Three qubits on a chain with XX coupling, and one mode with bond coupling

With Pauli matrices X, Y, Z and an untruncated oscillator a, in units of a's quantum,
H = 0.5(Z₁ + Z₂) + Z₃ − 0.25(X₁X₂ + X₂X₃) + a†a + 0.6(X₁X₂ − X₂X₃)(a + a†).
Bound the ground energy E from below, by sums of squares and by constraints on the ground state's moments.

Bounds are rounded outwards (lower ones down, upper ones up). Gaps and percentages come from the printed numbers, unless stated otherwise.

H is real and commutes with Z₁Z₂Z₃. A Ritz state with up to 12 quanta gives E ≤ −2.3511457, which is S ≈ 0.299 below the uncoupled level at −2.052. Dropping the square A†A with A = 0.6(X₁X₂ − X₂X₃) + a leaves −0.72 + 0.5(Z₁ + Z₂) + Z₃ − 0.25(X₁X₂ + X₂X₃) + 0.72X₁X₃, so E ≥ −2.9059, a gap of 1.9 S.

Any other squares A†A may be dropped too, if what remains acts on the qubits alone. Letting A combine a, a† and qubit operators of the same symmetry gives −2.3795, closing 95% of that gap. Further terms in A, the best pair first, with the runners-up in brackets:
X₁X₃a and X₁X₃a†: −2.3553, 99% closed (in their place, the pair with Y₁Z₂Y₃a would reach about −2.3553 and that with Z₁a −2.3563).

Pruned and rounded, such a certificate is H = R + Σ Qᵢⱼvᵢ†vⱼ, with Q positive semidefinite and given by its lower triangle:
v = (X₁X₂, iY₁X₂, X₂X₃, iX₂Y₃, iX₁Y₂Z₃, a, a†, X₁X₃a),
Q = [0.37; −0.087, 0.03; −0.38, 0.1, 0.405; 0.277, −0.092, −0.319, 0.295; 0.168, −0.056, −0.193, 0.178, 0.109; 0.464, −0.064, −0.42, 0.204, 0.123, 0.828; 0.136, −0.064, −0.18, 0.204, 0.123, 0, 0.171; 0, 0, 0, 0, 0, 0, 0, 0.001].
Expanding reproduces H's terms with oscillators, here up to adjoints:
X₁X₂a: 0.464 + 0.136 = 0.6
X₂X₃a: −0.42 − 0.18 = −0.6
a†a: 0.828 + 0.171 + 0.001 = 1
iY₁X₂a: 0.064 − 0.064 = 0
iX₂Y₃a: −0.204 + 0.204 = 0
iX₁Y₂Z₃a: −0.123 + 0.123 = 0
What remains is R = −1.38 + 0.326Z₁ + 0.5Z₂ + 0.362Z₃ − 0.25(X₁X₂ + X₂X₃) + 0.76X₁X₃ + 0.184Y₁Y₃ + 0.336Z₂Z₃ + 0.356X₁Z₂X₃ + 0.112Z₁Z₂Z₃, whose lowest eigenvalue gives E ≥ −2.444. This short version closes 83% of the first gap.

Allowing every A that is linear in the oscillator is the same as minimizing ⟨H⟩ over moments of degree 2 with all ⟨A†A⟩ ≥ 0, and gives −2.35153. An eigenstate also has ⟨[H, O]⟩ = 0, which that optimum violates. Of the most violated cases, these four gain most, with shares from unrounded bounds:
[H, Z₁X₂X₃a] = 0.6Z₁ − 0.6iY₁X₃ + 0.5iY₁X₃a − Z₁X₂X₃a + 2iZ₁X₂Y₃a + iZ₁Y₂X₃a − 1.2i(Y₁X₃a² + Y₁X₃a†a) has the mean −0.0049. Imposed alone, it closes 2.2% of what is left.
[H, Y₂Y₃a] = −0.6Z₂Z₃ + 0.6iX₁Z₂Y₃ − iX₂Y₃a − 2iY₂X₃a − Y₂Y₃a − 0.5iX₁Z₂Y₃a + 1.2i(X₁Z₂Y₃a² + X₁Z₂Y₃a†a) has the mean −0.0049. Imposed alone, it closes 2.2% of what is left.
[H, X₁X₂Z₃a] = −0.6Z₃ + 0.6iX₁Y₃ + 0.5iX₁Y₃a − X₁X₂Z₃a + i(X₁Y₂Z₃a + Y₁X₂Z₃a) + 1.2i(X₁Y₃a² + X₁Y₃a†a) has the mean −0.0041. Imposed alone, it closes 2.1% of what is left.
[H, Y₁Y₂a] = 0.6Z₁Z₂ − 0.6iY₁Z₂X₃ − i(X₁Y₂a + Y₁X₂a) − Y₁Y₂a − 0.5iY₁Z₂X₃a − 1.2i(Y₁Z₂X₃a² + Y₁Z₂X₃a†a) has the mean −0.0041. Imposed alone, it closes 2.1% of what is left.
A ground state has ⟨O†[H, O]⟩ ≥ 0 as well, since O cannot lower its energy. One case limits the fourth moment:
O = a²: ⟨1.2(X₁X₂a†²a − X₂X₃a†²a) + 2a†²a²⟩ ≤ 0.

In the table O runs over the products whose commutator fits the degree, and ⟨Oᵢ†[H, Oⱼ]⟩ is a positive matrix. A row keeps the bound from a subset of its constraints if that came out higher.
constraints | moments | lower bound | gap/S | time
degree 2: squares | 103 | −2.35153 | 0.0013 | 30 ms
and [H, O] | 103 | −2.351219 | 2.5e-4 | 50 ms
and O†[H, O] | 103 | −2.351219* | 2.5e-4 | 0.3 s
degree 4: squares alone | 251 | −2.35153 | 0.0013 | 0.3 s
and O†[H, O] for O = a² | 251 | −2.351189 | 1.4e-4 | 0.2 s
and [H, O] | 251 | −2.3511532 | 2.5e-5 | 0.3 s
and O†[H, O] | 251 | −2.3511532* | 2.5e-5 | 4 s
*Proved, but the solver was too inaccurate to tell whether these constraints give more.
Squares of degree 4 alone gain nothing, as their quartic terms cannot cancel. The solver's residuals are bounded with the ground state's ‖aᵏψ‖ ≤ 1.2ᵏ, which follows from taking those powers for O. Maximizing ⟨H⟩ under the last row's constraints gives E ≤ −2.351118 with no trial state.

With ⟨H⟩ held below the Ritz bound, the sixth row encloses these moments of the equal mixture of ground states:
moment | first row's optimum (uncertified) | proved
⟨Z₁⟩ | −0.792 | [−0.7921, −0.7919]
⟨Z₂⟩ | −0.733 | [−0.7336, −0.7334]
⟨Z₃⟩ | −0.875 | [−0.8755, −0.8754]
⟨X₁X₂⟩ | 0.238 | [0.2373, 0.2376]
⟨X₂X₃⟩ | 0.025 | [0.0250, 0.0252]
⟨X₁X₂a⟩ | −0.436 | [−0.4351, −0.4349]
⟨X₂X₃a⟩ | 0.358 | [0.3556, 0.3558]
⟨a²⟩ | 0.476 | [0.4743, 0.4745]
⟨a†a⟩ | 0.304 | [0.3014, 0.3016]